Building a superpotential for a charge with two screening lengths, one function at a time

In the continuum in three dimensions, H = −½∇² + V(r) in atomic units, with V(r) = −(30e^(−r) + 2e^(−4r))/r. Bound the lowest level E with ℓ = 0 and with ℓ = 1 by factorizing H. Errors are relative to the binding energy.

Bounds are rounded outwards (lower ones down, upper ones up). Errors come from the printed numbers, unless stated otherwise.

For ℓ = 0 and any φ(r), let A = d/dr − 1/r + φ. On reduced radial functions H = ½A†A + L, where L = V + ½(φ′ + 2φ/r − φ²), so E ≥ inf L (Barta), as A†A ≥ 0. If the solution of Au = 0 has a finite norm and energy, it gives the upper bound ⟨L⟩. Maximizing inf L is a convex problem. Of 27 candidate terms, each step adds the one that does best and can be rounded and proved in interval arithmetic, with near ties going to the shorter formula. A few of the others, picked by rank, are compared with it, using unrounded and uncertified optima. The tables give each step's bounds, L at a few radii, and the time to round and prove the lower bound. Errors are measured from the middle of the node count's interval.

1. Alone, a constant leaves an error of 7.7%. Using 1/(0.2 + r) instead would make it 1.9 times as large, and using e^(−5r) instead would make it 2.2 times as large. With φ = 32, L = 32/r − 512 − 30e^(−r)/r − 2e^(−4r)/r ≥ −512, tightest at r = ∞. Here u = r exp(−32r).
2. Adding 1/(0.2 + r) removes 94% of the error. That gain would be 99% as large with e^(−5r), 54% with 1/r and under 1% with r e^(−25r²). With φ = 30.89 + 0.25/(0.2 + r), L = 30.89/r − 477.09605 + 0.25/(r(0.2 + r)) − 7.7225/(0.2 + r) − 0.15625/(0.2 + r)² − 30e^(−r)/r − 2e^(−4r)/r ≥ −477.4, tightest at r ≈ 0.029. Here u = r (0.2 + r)^(−0.25) exp(−30.89r).
3. Adding r e^(−5r) removes 99% of the error. That gain would be 94% as large with r e^(−25r²), 73% with r/√(0.0025 + r²) and under 1% with 1/r. With φ = 30.83 + 0.2342/(0.2 + r) + 4.81r e^(−5r), L = 30.83/r − 475.24445 + 0.2342/(r(0.2 + r)) − 7.220386/(0.2 + r) − 0.14452482/(0.2 + r)² − 30e^(−r)/r − 2e^(−4r)/r + 7.215e^(−5r) − 160.3173r e^(−5r) − 1.126502r e^(−5r)/(0.2 + r) − 11.56805r²e^(−10r) ≥ −475.408, tightest at r ≈ 0.014 and 0.056.

A validated node count gives −475.381899 < E < −475.381898.
step | lower | error | upper | error | L(0.005) | L(0.021) | L(0.042) | L(0.074) | L(0.1) | time
1 | −512 | 7.7% | −475.3807 | 0.00025% | −474 | −475 | −475 | −476 | −477 | 9 ms
2 | −477.4 | 0.42% | −475.3775 | 0.00093% | −458.7 | −476.9 | −476.8 | −474.2 | −472.2 | 80 ms
3 | −475.408 | 0.0055% | −475.381880 | 3.9×10⁻⁶% | −475.343 | −475.401 | −475.402 | −475.391 | −475.287 | 0.1 s

Refitting without one term multiplies the final unrounded error by 100 (a constant), 1500 (1/(0.2 + r)) and 77 (r e^(−5r)).

For ℓ = 1, L = V + ½(φ′ + 4φ/r − φ²).

1. Alone, 1/(0.5 + r) leaves an error of 13%. Using e^(−2r) instead would make it 1.3 times as large, and using a constant instead would make it 2.8 times as large. With φ = 10/(0.5 + r), L = 20/(r(0.5 + r)) − 55/(0.5 + r)² − 30e^(−r)/r − 2e^(−4r)/r ≥ −106.4, tightest at r ≈ 0.12. Here u = r² (0.5 + r)⁻¹⁰.
2. Adding r/(0.25 + r²) removes 97% of the error. That gain would be 99% as large with r e^(−4r²). With φ = 8.2/(0.5 + r) + 5.735r/(0.25 + r²), L = 16.4/(r(0.5 + r)) + 14.3375/(0.25 + r²) − 37.72/(0.5 + r)² − 47.027r/((0.5 + r)(0.25 + r²)) − 30e^(−r)/r − 22.1801125r²/(0.25 + r²)² − 2e^(−4r)/r ≥ −94.6, tightest at r ≈ 0.092 and 0.22. Here u = r² (0.5 + r)^(−8.2) (0.25 + r²)^(−2.8675).
3. Adding a constant removes 85% of the error. That gain would be 51% as large with r e^(−100r²). With φ = 1.2/(0.5 + r) + 0.48r/(0.25 + r²) + 13.666, L = 27.332/r − 93.379778 + 2.4/(r(0.5 + r)) − 16.3992/(0.5 + r) + 1.2/(0.25 + r²) − 6.55968r/(0.25 + r²) − 1.32/(0.5 + r)² − 0.576r/((0.5 + r)(0.25 + r²)) − 30e^(−r)/r − 0.5952r²/(0.25 + r²)² − 2e^(−4r)/r ≥ −94.282, tightest at r ≈ 0.097 and 0.30.

A validated node count gives −94.2244801 < E < −94.2244800.
step | lower | error | upper | error | L(0.03) | L(0.088) | L(0.15) | L(0.23) | L(0.4) | time
1 | −106.4 | 13% | −92.3 | 2.0% | 32.5 | −100.7 | −104.5 | −91.2 | −63.6 | 20 ms
2 | −94.6 | 0.40% | −94.213 | 0.012% | −86.19 | −94.59 | −94.46 | −94.58 | −89.42 | 80 ms
3 | −94.282 | 0.061% | −94.224442 | 0.000040% | −92.72 | −94.277 | −94.239 | −94.254 | −94.181 | 0.1 s

At step 3 the dual optimum (uncertified), the lowest-energy distribution that these terms can't rule out, puts probabilities 0.678 and 0.322 at r ≈ 0.0996 and 0.299. Its ⟨r⟩ ≈ 0.164 and ⟨V⟩ ≈ −219 compare with the true 0.159 and −219.

These factorizations alone put the excitation energy between 381.099 and 381.184.